An acceptor in a cubic valence band without spin–orbit coupling under uniaxial strain

The Luttinger parameters are γ₁ = 1, γ₂ = 0.1 and γ₃ = 0.3. With spin-1 matrices J, in effective atomic units, H = 0.7p² − 0.3Σ_a p_a²J_a² − 0.9Σ_(a<b) p_ap_b(J_aJ_b + J_bJ_a) − 0.25J_z² − 1/r. Enclose E, the lowest level with F_z = L_z + J_z ≡ 1 mod 4 and even parity, in the 3D continuum.

Bounds, including intermediate ones, are rounded outwards (lower ones down, upper ones up), and each ε up to which W ≥ 0 is proved is rounded down; even an exact value may get a small safety margin. Gaps and percentages come from the printed numbers.

The bands' inverse masses are 0.8 and 1.4 along [001], and 0.4 and 2.2 along [111]. At p = 0 the states J_z = 1, 0, −1 have energies −0.25, 0 and −0.25, so the lowest edge is E₀ = −0.25. The kinetic energy is ½p·Gp for a 9×9 matrix G, whose symmetric choice has eigenvalues −0.1 (×3), 0.5 (×2), 1.7 (×3) and 3.2. The momenta commute, so 0.3iε_abc J_c can be added to G_ab for free, which makes them 0.2 (×5), 1.4 (×3) and 3.8.

The kinetic energy is at least 0.0995p², and the sector's lowest Coulomb level has n = 1, so E ≥ −1/(2·0.199·1²) − 0.25 ≥ −2.7626. From above, the trial function e^(−λr) with nℓ, m, spin = 1s, 0, 1 has ⟨H⟩ = 0.5λ² − λ − 0.25, and λ = 1 gives E ≤ −0.75.

To prove E ≥ ε, show that H − ε has no negative eigenvalue. For a share t of the kinetic energy, write H − ε = [t(p² + λ²)/2 − 1/r] + W. The bracket is diagonal in the Sturmians, which are Coulomb functions with the common exponent λ and ⟨1/r⟩ = 1. Its entries are tλn − 1, with n = radial nodes + ℓ + 1, so only the first few are negative. W is a sum of squares ‖Xψ‖². Projecting each Xψ on a few Sturmians can only lower it, and leaves a finite matrix (Bazley–Fox).

Take t = 0.19, λ = 3.6 and ε = −1.4813, so that W = ½p·(G − 0.19)p + diag(0.0001, 0.2501, 0.0001). Drop the last term, which is positive. Let c₁ to c₇ be ψ's coefficients on (nℓ, m, spin) = (1s, 0, 1), (2s, 0, 1), (3s, 0, 1), (3d, 2, −1), (3d, 1, 0), (3d, 0, 1), (3d, −2, −1). The bracket is nonnegative on all others, and on these it gives
  −0.316c₁² + 0.368c₂² + 1.052c₃² + 1.052c₄² + 1.052c₅² + 1.052c₆² + 1.052c₇².
Projected on n ≤ 2, the term in p·(G − t)p adds
  1.094(c₁ − (√3/3)c₃ + (80/81)c₄ − (20√2/27)c₅ + (20√6/243)c₆ − (40/81)c₇)²
  + 1.111(c₄ − 0.3563c₅ + 0.5976c₆ + 0.4799c₇)²
  + 0.2969(c₅ + 1.575c₆ − 1.265c₇)²
  + 0.1004(c₆ − 0.5892c₇)²
  + 0.06524(c₇)².
The sum has the diagonal 0.778, 0.368, 1.42, 3.23, 2.69, 2.33, 2.15. Eliminating c₇ down to c₁ gives the pivots 2.15, 2.24, 2.69, 2.02, 1.18, 0.368, 0.032. With no negative pivots, E ≥ −1.4813.

Now every square is projected on n ≤ N + 1 and ℓ ≤ max ℓ + 1. The upper bound is Rayleigh–Ritz's on n ≤ N, with its own λ, and both are checked in interval arithmetic.
N | max ℓ | functions | λ | t | lower | upper | gap/binding | seconds, given λ
1 | 0 | 1 | 3.5 | 0.19 | −1.43 | −0.75 | 0.89 | 0.08
2 | 1 | 2 | 3 | 0.19 | −1.41 | −0.75 | 0.86 | 0.1
3 | 2 | 7 | 3 | 0.19 | −1.109 | −0.949 | 0.21 | 0.1
5 | 4 | 24 | 3 | 0.17 | −1.047 | −0.998 | 0.064 | 0.2
7 | 5 | 48 | 3 | 0.17 | −1.032 | −1.004 | 0.037 | 0.2
10 | 6 | 124 | 4 | 0.096 | −1.0214 | −1.0136 | 0.010 | 0.3
14 | 7 | 212 | 4 | 0.096 | −1.0190 | −1.0145 | 0.0059 | 0.4
20 | 8 | 500 | 6 | 0.042 | −1.01712 | −1.01615 | 0.0013 | 2
24 | 9 | 640 | 6 | 0.042 | −1.01697 | −1.01617 | 0.0010 | 3
The binding energy obeys 0.76617 ≤ E₀ − E ≤ 0.76697, and relative gaps use its lower end. The earlier lower bounds fall short of the best upper one by 228% (G's least eigenvalue) and 61% (the worked projection).

Keeping only the lowest angular momenta, at N = 14 and the same λ, with t searched afresh:
max ℓ | its weight in ψ at N = 24 (uncertified) | lower | upper
0 | 0.8399 | −1.38 | −0.74
2 | 0.1389 | −1.076 | −0.963
4 | 0.0185 | −1.0260 | −1.006

At N = 14 and λ = 4, a small t leaves more Sturmians with tλn < 1, and a large t makes W ≥ 0 fail sooner:
t | 1/(tλ) | W ≥ 0 is proved up to ε = | lower
0.01 | 25.0 | −0.3300 | none found
0.02 | 12.5 | −0.4100 | none found
0.05 | 5.00 | −0.6500 | −1.0205
0.096 | 2.60 | −1.0180 | −1.0190
0.14 | 1.79 | −1.3700 | −1.371

The best Ritz function's moments (uncertified), with the first trial's in brackets, are ⟨1/r⟩ ≈ 1.56 (1.00), ⟨r⟩ ≈ 1.03 (1.50), ⟨p²⟩ ≈ 3.44 (1.00), ⟨J_z⟩ ≈ 0.757 (1.00) and ⟨J_z²⟩ ≈ 0.942 (1.00).

Other levels, bounded the same way:
sector | level | lower | upper | level − E ≥ | ≤
F_z ≡ 0 mod 4, even | 1 | −0.8301 | −0.8286 | 0.1860 | 0.1884
F_z ≡ 1 mod 4, odd | 1 | −0.45256 | −0.45242 | 0.56361 | 0.56455
F_z ≡ 0 mod 4, odd | 1 | −0.5276 | −0.5263 | 0.4885 | 0.4907

Varying the coefficient of J_z²:
coefficient of J_z² | E₀ | binding at least | at most
0 | 0 | 0.7831 | 0.7842
−0.125 | −0.125 | 0.7739 | 0.7750
−0.25 | −0.25 | 0.76617 | 0.76697
−0.5 | −0.5 | 0.75357 | 0.75453
−1 | −1 | 0.73615 | 0.73706